Ground-state bootstrap of a loop of three Josephson junctions

Superconducting islands 1 and 2 and the ground, 0, are joined by the junctions 1–0, 1–2 (flux phase π/2) and 2–0. A junction of the default area, 1, has capacitance C and Josephson energy 6, in units of e²/2C. A further capacitance 2C joins 1–2. H = 4nᵀc⁻¹n + V, where c is the capacitance matrix in units of C, nⱼ = −i ∂/∂φⱼ counts Cooper pairs, with no cut-off, and
  V = −6 cos φ₁ − 6 cos φ₂ + 6 sin(φ₁ − φ₂).
Bound the ground energy E₀ on both sides.

Bounds, including derived ones, are rounded outwards (lower ones down, upper ones up). Gaps and growth factors come from the printed numbers.

Here c = [4, −3; −3, 4], so the charging energy is (16n₁² + 24n₁n₂ + 16n₂²)/7. The ground state is invariant under (φ₁, φ₂) → (−φ₂, −φ₁). For an angle θ, write i[H, θ] = 2κm with [θ, m] = i, and V′ = i[m, V]. The stationarity of m sin tθ is the recursion 2κt⟨m cos tθ m⟩ = ⟨V′ sin tθ⟩ − ½κt³⟨cos tθ⟩. For instance, at t = 1:
  θ = φ₁: κ = 16/7, m = n₁ + 0.75n₂, V′ = 6 sin φ₁ + 4.5 sin φ₂ + 1.5 cos(φ₁ − φ₂)
    ⟨m cos θ m⟩ = (84 − 32⟨cos φ₁⟩ + 21⟨sin φ₂⟩ − 84⟨cos 2φ₁⟩ − 63⟨cos(φ₁ + φ₂)⟩ + 63⟨cos(φ₁ − φ₂)⟩ + 21⟨sin(2φ₁ − φ₂)⟩)/128
  θ = φ₁ − φ₂: κ = 8/7, m = 0.5n₁ − 0.5n₂, V′ = 3 sin φ₁ − 3 sin φ₂ + 6 cos(φ₁ − φ₂)
    ⟨m cos θ m⟩ = (21⟨cos φ₁⟩ + 21⟨cos φ₂⟩ − 8⟨cos(φ₁ − φ₂)⟩ − 21⟨cos(2φ₁ − φ₂)⟩ − 21⟨cos(φ₁ − 2φ₂)⟩ + 42⟨sin(2φ₁ − 2φ₂)⟩)/32

For a real periodic F, H is the local energy ε = (H exp F)/exp F plus a positive form in the operators ∂ⱼ − ∂ⱼF. Take
  F = 0.8 cos φ₁ + 0.8 cos φ₂ − 1.1 sin(φ₁ − φ₂)
  ∂₁F = −0.8 sin φ₁ − 1.1 cos(φ₁ − φ₂)
  ∂₂F = −0.8 sin φ₂ + 1.1 cos(φ₁ − φ₂)
  ε = (−377 − 730 cos φ₁ + 88 sin φ₁ − 730 cos φ₂ − 88 sin φ₂ + 128 cos 2φ₁ + 192 cos(φ₁ + φ₂) − 192 cos(φ₁ − φ₂) + 830 sin(φ₁ − φ₂) + 128 cos 2φ₂ − 88 sin(2φ₁ − φ₂) − 88 sin(φ₁ − 2φ₂) − 121 cos(2φ₁ − 2φ₂))/175
A sum of squares proves ε ≥ −11.44, so E₀ ≥ −11.44. With more harmonics,
  F = 1.04 cos φ₁ + 1.04 cos φ₂ − 0.05 cos 2φ₁ − 0.03 cos(φ₁ + φ₂) + 0.23 cos(φ₁ − φ₂) − 1.34 sin(φ₁ − φ₂) − 0.05 cos 2φ₂
  ε = (−62212 − 59448 cos φ₁ + 13936 sin φ₁ − 59448 cos φ₂ − 13936 sin φ₂ + 13632 cos 2φ₁ + 28708 cos(φ₁ + φ₂) − 28268 cos(φ₁ − φ₂) + 78200 sin(φ₁ − φ₂) + 13632 cos 2φ₂ − 4160 cos 3φ₁ − 5304 cos(2φ₁ + φ₂) + 5512 cos(2φ₁ − φ₂) − 13936 sin(2φ₁ − φ₂) − 5304 cos(φ₁ + 2φ₂) + 5512 cos(φ₁ − 2φ₂) − 13936 sin(φ₁ − 2φ₂) − 4160 cos 3φ₂ + 200 cos 4φ₁ + 210 cos(3φ₁ + φ₂) − 230 cos(3φ₁ − φ₂) + 1340 sin(3φ₁ − φ₂) + 363 cos(2φ₁ + 2φ₂) − 17727 cos(2φ₁ − 2φ₂) − 6164 sin(2φ₁ − 2φ₂) + 210 cos(φ₁ + 3φ₂) − 230 cos(φ₁ − 3φ₂) + 1340 sin(φ₁ − 3φ₂) + 200 cos 4φ₂)/17500
Now ε ≥ −10.83, so E₀ ≥ −10.83.

At level L, an operator O combines products of up to L of V's exponentials, and of up to L − 1 with one nⱼ. Every state has ⟨O†O⟩ ≥ 0, and the ground state is stationary and has ⟨O†[H, O]⟩ ≥ 0 too. The least and greatest ⟨H⟩ that they allow bound E₀, by exactly checked semidefinite duals. The gap is from the lower bound to the best trial energy, relative to the zero-point energy, E₀ − min V ≈ 5.08.

L | operators | lower, from ⟨O†O⟩ alone | lower | upper | gap | seconds
1 | 9 | −10.88 | −10.83 | none | 0.063 | 0.05
2 | 33 | −10.523 | −10.5121 | −9.85 | 4.6×10⁻⁴ | 0.3
3 | 75 | −10.5112 | −10.509784 | −10.493 | 5.5×10⁻⁶ | 4

Trial states give E₀ ≤ −9.16 (a product state) and E₀ ≤ −10.509756 (all |nⱼ| ≤ 15). With constraints left out at level 2:

restriction | lower | distance from the best trial energy grows by
no exponential multiplies an nⱼ | −10.561 | ×22
⟨O†[H, O]⟩ ≥ 0 only at level 1, stationarity kept | −10.522 | ×5.2
no product of two exponentials | −10.530 | ×8.6
no new operator uses φ₁ or φ₂ | −10.71 | ×85
no new operator uses φ₁ − φ₂ | −10.5192 | ×4.0

The constraints bound other means too. The last two columns are uncertified.

mean of | certified at level 2, with ⟨H⟩ ≤ the trial energy | an optimum of ⟨O†O⟩ ≥ 0 at level 1 | product state
cos φ₁ | [0.6965, 0.6977] | 0.70 | 0.73
sin(φ₁ − φ₂) | [−0.75829, −0.75754] | −0.76 | −0.56
n₁² | [1.0245, 1.0283] | 0.89 | 0.65
n₁n₂ | [−0.6690, −0.6657] | −0.59 | 0 within 10⁻⁴
cos(φ₁ − φ₂) | [0.41082, 0.41156] | 0.41 | 0.38

O = cos φ₁ + 0.8 sin φ₁ − cos φ₂ + 0.8 sin φ₂ has zero mean, ⟨O[H, O]⟩ ≤ 8.182 and ⟨O²⟩ ≥ 1.358, so E₁ − E₀ ≤ 6.026 (diagonalization gives 3.837). With a flux phase of 0 on junction 1–2 instead, level 2 and a trial state put E₀ in [−12.5141, −12.5111], lower by at least 2.00. With a flux phase of π on junction 1–2 instead, level 2 and a trial state put E₀ in [−5.586, −5.573], higher by at least 4.92. The harmonic approximation min V + ½Σω, with min V ≈ −15.588 and ω ≈ 4.22, 6.45, gives −10.253, which is provably too high.